80 spins with all-to-all anisotropic exchange: bounds from sums of squares

80 spins ½ in a fully symmetric state have antiferromagnetic couplings along x and ferromagnetic ones along y, in a field (0, 0, 200). On the 81 states of S = 40, with [S_x, S_y] = iS_z,
H = 2 S_x² − S_y² − 200 S_z.
Bound the lowest eigenvalue E.

Bounds are rounded outwards (lower ones down, upper ones up). Gaps come from the printed numbers, unless stated otherwise.

A coherent state along the unit vector n has ⟨S_x²⟩ = 1580 n_x² + 20, so ⟨H⟩ = 3160 n_x² − 1580 n_y² − 8000 n_z + 20. At n = (0, 0, 1), E ≤ −7980.0. At the unrounded minimum the curvatures of ⟨H⟩/S are 121.0 and 358.0, so harmonic fluctuations would lower its −7980.00 by (√358.0 − √121.0)²/4, to −7995.69 (uncertified). With m the projection on the unrounded best n, the states m = 39 and 38 lie 240 and 478 above m = 40, and |⟨40|H|38⟩| ≈ 84.3. Mixing m ≥ 38 gives E ≤ −7994.43, m ≥ 36 gives E ≤ −7995.73 and m ≥ 32 gives E ≤ −7995.84.

Berezin–Lieb. H is an integral over coherent-state projectors, which resolve the identity, of a function found by S_x → 41 n_x and S_x² → 41·41.5 n_x² − 20.5. So E is at least that function's minimum on the sphere. The function is 3403 n_x² − 1701.5 n_y² − 8200 n_z − 20.5. Adding 4083.6 (n² − 1) and completing squares, E ≥ −20.5 − 4083.6 − 4100²/4083.6 ≥ −8220.6.

Real squares. Adding 2.47 times the Casimir S_x² + S_y² + S_z² = 1640 gives H + 4050.8 = 4.47 S_x² + 1.47 S_y² + 2.47 S_z² − 200 S_z. Completing each square, E ≥ −4050.8 − 100²/2.47 ≥ −8099.4. Equality would need the sharp values S_x = 0, S_y = 0 and S_z ≈ 40.5, against ΔS_x ΔS_y ≥ |⟨S_z⟩|/2 ≈ 20.25.

Complex squares are positive too, and bring in the commutators:
A = 4.474 S_x + 2.568 iS_y, A†A = 20.016676 S_x² + 6.594624 S_y² − 11.489232 S_z,
B = 2.474 S_z − 98.716, B†B = 6.120676 S_z² − 488.446768 S_z + 9744.848656.
With 2.474 times the Casimir,
H + 4057.36 = 4.474 S_x² + 1.474 S_y² + 2.474 S_z² − 200 S_z = A†A/4.474 + B†B/2.474 + r S_y² − 98.716²/2.474,
where r = 1.474 − 2.568²/4.474 ≈ 1.2×10⁻⁵ > 0. So E ≥ −4057.36 − 98.716²/2.474 ≥ −7996.27.

Diagonalization gives E ≤ −7995.8488, which is about 15.8 below the best coherent state's −7980.00. Gaps are shares of that 15.8. The ground state's unrounded moments give ⟨A†A/4.474⟩ ≈ 0.014, ⟨B†B/2.474⟩ ≈ 0.40 and ⟨r S_y²⟩ ≈ 0.00040. The best sums of squares of polynomials of degree d in the spin give these bounds, beside the (uncertified) moments of their dual solutions. Each row has its own certificate, which isn't printed, so d = 1 can beat the rounded squares above.
d | operators | E ≥ | gap | ⟨S_x²⟩ | ⟨S_y²⟩ | ⟨S_z²⟩ | ⟨S_z⟩ | time
1 | 4 | −7996.2627 | 2.6% | 11.45 | 34.79 | 1593.76 | 39.92 | 20 ms
2 | 9 | −7995.8489 | 0.00063% | 11.64 | 34.24 | 1594.12 | 39.92 | 70 ms
exact | – | −7995.8489 | – | 11.64 | 34.24 | 1594.12 | 39.92 | –

For other spins, with the linear terms multiplied by S/40, the energy, that scale and each method's gap are below. The row S = 40 uses the figures above, and the others unrounded ones.
S | E ≤ | scale | Berezin–Lieb | real squares | d = 1 | d = 2
10 | −498.7 | 3.80 | 1493% | 675% | 11% | ≤0.01%
20 | −1997.8 | 7.81 | 1442% | 660% | 5.3% | ≤0.01%
40 | −7995.8 | 15.8 | 1422% | 655% | 2.6% | 0.00063%
80 | −31991.9 | 31.9 | 1405% | 650% | 1.3% | ≤0.01%